Two-mode Rabi model: lowest level of a sector

A doublet (σz = ±1, σ₊ = σ₋† = |↑⟩⟨↓|) couples to untruncated oscillators a and b. In units of a's quantum,
H = a†a + b†b + 1.5σz + 0.3(ab + a†b†)(σ₊ + σ₋).
Enclose the lowest energy E among the states that H connects to |1,0,↓⟩ (one quantum in a, none in b).

Bounds and percentage ranges are rounded outwards (lower ends down, upper ends up). Gaps, misses and percentage errors come from the printed numbers.

abσ₊ annihilates |1,0,↓⟩, and a†b†σ₊ and a†b†σ₋ alternately generate |1,0,↓⟩, |2,1,↑⟩, |3,2,↓⟩, |4,3,↑⟩, |5,4,↓⟩, …. In this chain d(n) = ⟨n|H|n⟩ and β(n) = ⟨n−1|H|n⟩², counting sites from 0.
|2j+1,2j,↓⟩: d(2j) = (2j+1) + 2j − 1.5 = 4j − 0.5, β(2j) = 0.09(2j+1)(2j).
|2j+2,2j+1,↑⟩: d(2j+1) = (2j+2) + (2j+1) + 1.5 = 4j + 4.5, β(2j+1) = 0.09(2j+2)(2j+1).
Thus d = −0.5, 4.5, 3.5, 8.5, 7.5, 12.5, 11.5, 16.5, … and β = 0, 0.18, 0.54, 1.08, 1.8, 2.7, 3.78, 5.04, ….

For any weight q > 0, a link can lower the energy by at most qψ(n)² + (β/q)ψ(n−1)², by a completed square. So H ≥ diag R, with R(n) = d(n) − q(n) − β(n+1)/q(n+1) and q(0) = 0. The weights q(2j) = 2j+1 and q(2j+1) = 1.6(2j+2) give, for n ≥ 1,
R(2j) = 4j − 0.5 − (2j+1) − 0.05625(2j+1) = 1.8875j − 1.55625,
R(2j+1) = 4j + 4.5 − 1.6(2j+2) − 0.09(2j+2) = 0.62j + 1.12.
So R = −0.55625, 1.12, 0.33125, 1.74, 2.21875, … and E ≥ R(0) = −0.55625.

Now keep sites 0 to 3 exact. For the tail, q(2j) = 1.25(2j+1) and q(2j+1) = 1.25(2j+2) give, for n ≥ 1,
R(2j) = 4j − 0.5 − 1.25(2j+1) − 0.072(2j+1) = 1.356j − 1.822,
R(2j+1) = 4j + 4.5 − 1.25(2j+2) − 0.072(2j+2) = 1.356j + 1.856.
Beyond site 3, R(n) ≥ R(4) = 0.89 ≥ x = −0.5369, so there the pivots of H − x, eliminated inwards by p(n) = d(n) − x − β(n+1)/p(n+1), are at least q(n). From q(4) = 6.25, rounding down:
p(3): 9.0369 − 1.8/6.25 → 8.7489
p(2): 4.0369 − 1.08/8.7489 → 3.9134
p(1): 5.0369 − 0.54/3.9134 → 4.8989
p(0): 0.0369 − 0.18/4.8989 → 0.0001
All are positive, so E ≥ −0.5369. The state ψ = (200, −17, 3) has Σψ² = 40298 and Σdψ² = −20000 + 1300.5 + 31.5 = −18668, and the links subtract 2(3400√0.18 + 51√0.54) ≥ 2959.9, so ⟨H⟩ ≤ (−18668 − 2959.9)/40298 ≤ −0.5366.

The coupling lowers the level by S = d(0) − E ≈ 0.0367. Each row is a separate certificate, whose pivots keep more digits than the worked ones.
last site kept | lower (pivots) | upper (chain cut there) | gap/S | time
1 | −0.5368 | −0.5357 | 0.030 | 3 ms
2 | −0.536769 | −0.536712 | 0.0016 | 3 ms
3 | −0.5367441 | −0.5367430 | 3.0e-5 | 3 ms
4 | −0.536743848 | −0.536743809 | 1.1e-6 | 4 ms

The bound −0.55625 misses by 53% of S, of which 65% is ⟨R⟩ − R(0) and 35% the dropped squares. Uncertified, ⟨a†a⟩ ≈ 1.01, ⟨b†b⟩ ≈ 0.00798 and ⟨σz⟩ ≈ −0.985.

Second-order perturbation theory about site 0 gives −0.5 − 0.18/5 ≈ −0.5360000, which is too high by 2.0% of S. Fourth order adds (0.18/5²)(0.18/5 − 0.54/4) ≈ −0.0007128, and the sum, −0.5367128, is too high by 0.084% to 0.085% of S. Without the odd links (rotating-wave approximation) the lowest level is the unpaired |1,0,↓⟩, at −0.5, which is too high by 100% of S.

With the couplings scaled by λ, new round weights, and the miss and S taken from each row's upper bound:
λ | bound from the least R | E | its miss/S
0.25 | −0.50375 | [−0.50226, −0.50225] | 67%
0.5 | −0.51500 | [−0.50905, −0.50904] | 66%
1.5 | −0.6350 | [−0.5850, −0.5849] | 59%
2 | −0.7250 | [−0.6579, −0.6578] | 43%
3 | −1.450 | [−0.928, −0.927] | 122%